A ring of 14 squares around 1/6 of a flux quantum

A B C D E
F G ○ H I
J K L M N

A flux f = 1/6 threads the hole ○, and the lettered unit squares are field-free, with Neumann walls. Bound the lowest eigenvalue λ₁ of the continuum magnetic Laplacian.

Bounds, including those on the difference between two levels, are rounded outwards (lower ones down, upper ones up). Gaps and that difference come from the printed bounds.

For an upper bound, let ψ have constant modulus, and let its phase change only across the strips from the hole to the outside: C and L of length 1; FG and HI of length 2. They add like resistors, to Σ1/length = 3, so λ₁ ≤ (π/3)²/(14×3) ≤ 0.0262.

From below, split ψ into its means on the squares and a remainder, which costs at least π². That gives 1/λ₁ ≤ 1/a + 1/π², where a is the lowest level of the squares' graph Laplacian, with the phase π/3 on KL. Less 0.0116, that matrix has these Gaussian pivots:

square | neighbours | diagonal | pivot
A | B F | 1.9884 | 1.988
B | A C G | 2.9884 | 2.485
C | B D | 1.9884 | 1.586
D | C E H | 2.9884 | 2.358
E | D I | 1.9884 | 1.564
F | A G J | 2.9884 | 2.349
G | B F K | 2.9884 | 1.762
H | D I M | 2.9884 | 2.430
I | E H N | 2.9884 | 1.669
J | F K | 1.9884 | 1.389
K | G J L | 2.9884 | 1.164
L | K M | 1.9884 | 1.130
M | H L N | 2.9884 | 1.398
N | I M | 1.9884 | 0.0011

All 14 are positive, so a > 0.0116 and λ₁ ≥ 0.0115. On Crouzeix–Raviart triangles of diameter h:

h | edges | Liu's bound | linear Ritz | gap/Ritz | time
1 | 94 | 0.0127 | 0.0163 | 22% | 10 ms
1/2 | 356 | 0.0136 | 0.0151 | 9.9% | 30 ms
1/4 | 1384 | 0.01399 | 0.01456 | 3.9% | 60 ms
1/8 | 5456 | 0.01415 | 0.01438 | 1.6% | 0.2 s

Given Liu's bound on a higher level, Lehmann–Goerisch with quartic elements encloses two.

f | graph bound | given | λ₁ | λ₂ | strips' bound
1/10 | 0.00421 | λ₃ ≥ 0.859 | 0.005161 to 0.005162 | 0.2878 to 0.2880 | π²/1050 ≤ 0.00940
1/6 | 0.0115 | λ₃ ≥ 0.886 | 0.01426 to 0.01427 | 0.2682 to 0.2684 | π²/378 ≤ 0.0262
1/5 | 0.0166 | λ₃ ≥ 0.903 | 0.02047 to 0.02048 | 0.2559 to 0.2560 | 2π²/525 ≤ 0.0376
3/10 | 0.0371 | λ₃ ≥ 0.965 | 0.04539 to 0.04541 | 0.2125 to 0.2126 | 3π²/350 ≤ 0.0846
2/5 | 0.0646 | λ₃ ≥ 1.03 | 0.07898 to 0.07899 | 0.1654 to 0.1655 | 8π²/525 ≤ 0.151
9/20 | 0.0809 | λ₃ ≥ 1.07 | 0.09858 to 0.09860 | 0.1421 to 0.1422 | 27π²/1400 ≤ 0.191
1/2 | 0.0984 | λ₃ ≥ 1.11 | 0.119742 to 0.119747 | 0.119742 to 0.119747 | π²/42 ≤ 0.235

At f = 1/2 they differ by at most 0.005%.